A sum of squares for an Ising model with transverse fields on some sites on the complete bipartite graph of 2 + 3 sites

Each site has a spin ½ with Pauli matrices X, Y, Z, and a string is a product of these. Enclose the lowest eigenvalue E₀ of
  (a) H = −Z₁Z₃ − Z₁Z₄ − Z₁Z₅ − Z₂Z₃ − Z₂Z₄ − Z₂Z₅ − 2X₂
  (b) H = Z₁Z₃ + Z₁Z₄ + Z₁Z₅ + Z₂Z₃ + Z₂Z₄ + Z₂Z₅ − X₁ − 2X₅
  (c) H = −Z₁Z₃ − Z₁Z₄ − Z₁Z₅ − Z₂Z₃ − Z₂Z₄ − Z₂Z₅ − 2X₁ − X₄

Bounds are rounded outwards (lower ones down, upper ones up). Unless stated otherwise, percentages come from the rounded numbers as printed.

(a) Giving each term its own lowest eigenvalue, E₀ ≥ −8. The aim is to write the energy as a constant plus squares A†A, whose means cannot be negative. H is unchanged by the site permutations (3 4 5) and (3 4). Average the ground state over the group that these generate, and write ≃ between operators that then have equal means. Then H ≃ −3Z₁Z₃ − 3Z₂Z₃ − 2X₂. In A†A, two strings with real coefficients leave a cross term only if they commute, and a relative factor i reverses that. Take
  A₁ = 4Z₂Z₃ − 2iY₂Z₃ − 3Z₃Z₅
    A₁†A₁ = 29 − 16X₂ − 24Z₂Z₅ ≃ 29 − 16X₂ − 24Z₂Z₃
Let W = A₁†A₁, and compare it with the energy term by term:
operator | coefficient in W | in 8H
Z₁Z₃ | 0 | −24
Z₂Z₃ | −24 | −24
X₂ | −16 | −16
1 | 29 | 0
So 8H ≃ W − 29 − 24Z₁Z₃. As ⟨W⟩ ≥ 0 and no string's mean exceeds 1 in size, E₀ ≥ (−29 − 24)/8 = −53/8 = −6.625.

For an upper bound, take these blocks side by side (unnormalized, with Z = 1 on ↑):
  |↓↓⟩ on sites 1 and 3, with ⟨Z₁⟩ = ⟨Z₃⟩ = −1, ⟨Z₁Z₃⟩ = 1
  |↑↓↓⟩ + 3|↓↓↓⟩ on sites 2, 4 and 5, with ⟨X₂⟩ = 3/5, ⟨Z₂⟩ = −4/5, ⟨Z₄⟩ = ⟨Z₅⟩ = −1, ⟨Z₂Z₄⟩ = ⟨Z₂Z₅⟩ = 4/5
A term's mean is the product of its parts' means in the blocks. This gives ⟨H⟩ = −1 − (−1)·(−1) − (−1)·(−1) − (−4/5)·(−1) − 4/5 − 4/5 − 2·(3/5) = −33/5 = −6.6.

Hence −6.625 ≤ E₀ ≤ −6.6, a gap of 0.38% of the trial energy's depth below the spectrum's mean (at 0). Numerically (uncertified) E₀ ≈ −6.6056, so the lower bound has 78% of the slack.

(b) Term by term, E₀ ≥ −9. H is unchanged by the site permutation (3 4). Average the ground state over the group that this generates, and write ≃ between operators that then have equal means. Then H ≃ 2Z₁Z₃ + Z₁Z₅ + 2Z₂Z₃ + Z₂Z₅ − X₁ − 2X₅. Take
  A₁ = 3 + Z₁Z₅ + Z₂Z₅ − 2X₅
    A₁² = 15 + 6Z₁Z₅ + 6Z₂Z₅ − 12X₅ + 2Z₁Z₂
  A₂ = 5 − 3Z₂Z₄ − 12X₁ + 9iY₁Z₄ − 4Z₁Z₂
    A₂†A₂ = 275 − 30Z₂Z₄ − 120X₁ − 40Z₁Z₂ + 240Z₁Z₄ ≃ 275 − 30Z₂Z₃ − 120X₁ − 40Z₁Z₂ + 240Z₁Z₃
Let W = 20A₁² + A₂†A₂:
operator | in W | in 120H
Z₁Z₃ | 240 | 240
Z₁Z₅ | 20·6 = 120 | 120
Z₂Z₃ | −30 | 240
Z₂Z₅ | 20·6 = 120 | 120
X₁ | −120 | −120
X₅ | 20·(−12) = −240 | −240
Z₁Z₂ | 20·2 − 40 = 0 | 0
1 | 20·15 + 275 = 575 | 0
So 120H ≃ W − 575 + 270Z₂Z₃. Thus E₀ ≥ (−575 − 270)/120 = −169/24 ≥ −7.0417.

For an upper bound, take these blocks side by side:
  5|↑↓⟩ + |↓↓⟩ on sites 1 and 3, with ⟨X₁⟩ = 5/13, ⟨Z₁⟩ = 12/13, ⟨Z₃⟩ = −1, ⟨Z₁Z₃⟩ = −12/13
  2|↑↓↑⟩ + 5|↑↓↓⟩ on sites 2, 4 and 5, with ⟨Z₂⟩ = 1, ⟨Z₄⟩ = ⟨Z₂Z₄⟩ = −1, ⟨X₅⟩ = 20/29, ⟨Z₅⟩ = ⟨Z₂Z₅⟩ = −21/29
This gives ⟨H⟩ = −12/13 + (12/13)·(−1) + (12/13)·(−21/29) − 1 − 1 − 21/29 − 5/13 − 2·(20/29) = −2640/377 ≤ −7.0026.

Hence −7.0417 ≤ E₀ ≤ −7.0026, a gap of 0.56% of the trial energy's depth below the spectrum's mean (at 0). Numerically E₀ ≈ −7.0150, so the lower bound has 68% of the slack. Of the unrounded lower bound's slack in the ground state, in shares rounded to add up, the squares in turn hold 66%, 34%, and the leftover terms 0%.

(c) Term by term, E₀ ≥ −9. H is unchanged by the site permutation (3 5). Average the ground state over the group that this generates, and write ≃ between operators that then have equal means. Then H ≃ −2Z₁Z₃ − Z₁Z₄ − 2Z₂Z₃ − Z₂Z₄ − 2X₁ − X₄. Take
  A₁ = 5 + 3Z₂Z₃ − 9Z₂Z₄ + 5iZ₂Y₄
    A₁†A₁ = 140 + 30Z₂Z₃ − 90Z₂Z₄ − 54Z₃Z₄ − 90X₄
  A₂ = 10 − 6Z₁Z₃ − 3Z₁Z₄ − 6X₁
    A₂² = 181 − 120Z₁Z₃ − 60Z₁Z₄ − 120X₁ + 36Z₃Z₄
Let W = 2A₁†A₁ + 3A₂²:
operator | in W | in 180H
Z₁Z₃ | 3·(−120) = −360 | −360
Z₁Z₄ | 3·(−60) = −180 | −180
Z₂Z₃ | 2·30 = 60 | −360
Z₂Z₄ | 2·(−90) = −180 | −180
X₁ | 3·(−120) = −360 | −360
X₄ | 2·(−90) = −180 | −180
Z₃Z₄ | 2·(−54) + 3·36 = 0 | 0
1 | 2·140 + 3·181 = 823 | 0
So 180H ≃ W − 823 − 420Z₂Z₃. Thus E₀ ≥ (−823 − 420)/180 = −1243/180 ≥ −6.9056.

For an upper bound, take these blocks side by side:
  |↑↓⟩ + 3|↓↓⟩ on sites 1 and 3, with ⟨X₁⟩ = 3/5, ⟨Z₁⟩ = −4/5, ⟨Z₃⟩ = −1, ⟨Z₁Z₃⟩ = 4/5
  |↓↑↓⟩ + 4|↓↓↓⟩ on sites 2, 4 and 5, with ⟨Z₂⟩ = ⟨Z₅⟩ = −1, ⟨X₄⟩ = 8/17, ⟨Z₄⟩ = −15/17, ⟨Z₂Z₄⟩ = 15/17, ⟨Z₂Z₅⟩ = 1
This gives ⟨H⟩ = −4/5 − (−4/5)·(−15/17) − (−4/5)·(−1) − (−1)·(−1) − 15/17 − 1 − 2·(3/5) − 8/17 = −583/85 ≤ −6.8588.

Hence −6.9056 ≤ E₀ ≤ −6.8588, a gap of 0.68% of the trial energy's depth below the spectrum's mean (at 0). Numerically E₀ ≈ −6.8709, so the lower bound has 74% of the slack. The squares hold 23%, 77%, and the leftover terms 0%.